Frustrating spins 1/2 on an 8-site fragment of the face-centred cubic lattice

All 8 sites have spin s = 1/2. H = Σ J Sᵢ·Sⱼ over 11 bonds:
J = 2 on 1–5, 1–6, 2–3, 3–5
J = 1 on 3–6, 4–6, 6–7, 6–8
J = x on 1–3, 3–8, 4–8
As x rises from 0, bound the first point x* at which the ground state's total spin changes.

Bounds are rounded outwards (lower ones down, upper ones up), and the intercepts and slopes of the states' lines are rounded up. Percentages come from the printed bounds.

Write H = A + xB. For x ≤ 0, Lieb–Mattis applies to the sublattices {1,3,4,7,8} and {2,5,6}, of spins 5×1/2 = 5/2 and 3×1/2 = 3/2, so S = 1. Let E be the lowest energy with S = 1, and F that of the other 4 sectors. Certified diagonalization (<0.1 s) gives, at x = 0:
S | multiplets | energy ≥ | slope ⟨B⟩ ≤
0 | 14 | −4.518 | −0.569
1 | 28 | −4.936 | 0.579
2 | 20 | −4.135 | 0.473
3 | 7 | −1.298 | 0.673
4 | 1 | 2.999 | 0.751

Split B into solvable pieces, with S(…) summing spins:
  S₈·S(3,4) ≥ −(1/2)×(1 + 1) = −1
  S₁·S₃ ≥ −(1/2)×(1/2 + 1) = −0.75
So B ≥ −1 − 0.75 = −1.75. By Weyl, F ≥ −4.518 − 1.75x while E's state at x = 0 gives E ≤ −4.935 + 0.579x, so x* ≥ 0.417/2.329 ≥ 0.179.

E and F are concave, so they lie above their chords and below their states' lines ⟨A⟩ + x⟨B⟩. The spin holds while one of E's lines is under F's chords, and has changed once one of F's lines is under E's chords. A coarse scan first finds the spin changed at x = 0.5, so start there.
x = 0.5: E ≥ −4.677 with line −4.88 + 0.408x, and F ≥ −4.824 (S = 0) with line −4.497 − 0.65x.
  −4.88 + 0.408x minus F's chord is −0.362 at 0 and 0.148 at 0.5, so x* ≥ 0.5×0.362/0.51 ≥ 0.354.
  −4.497 − 0.65x minus E's chord is 0.439 at 0 and −0.145 at 0.5, so x* ≤ 0.5×0.439/0.584 ≤ 0.376.
x = 0.37: E ≥ −4.735 with line −4.9152 + 0.4875x, and F ≥ −4.7399 (S = 0) with line −4.5063 − 0.631x.
  −4.9152 + 0.4875x minus F's chord is −0.3972 at 0 and 0.005075 at 0.37, so x* ≥ 0.37×0.3972/0.402275 ≥ 0.3653.
  −4.5063 − 0.631x minus E's chord is 0.4297 at 0 and −0.00477 at 0.37, so x* ≤ 0.37×0.4297/0.43447 ≤ 0.3660.

So 0.3653 ≤ x* ≤ 0.3660. The width is 0.19% of the lower end, and Weyl's bound reached 49% of that end. To first order in x, S = 0 would cross at (−4.518 + 4.936)/(0.579 + 0.569) ≈ 0.364. Classical spins start to cant near 0.351. Further diagonalization finds a ground state with S = 0 at x = 0.367, 0.5, 1, 1.5, 2, 3, 5 and 10.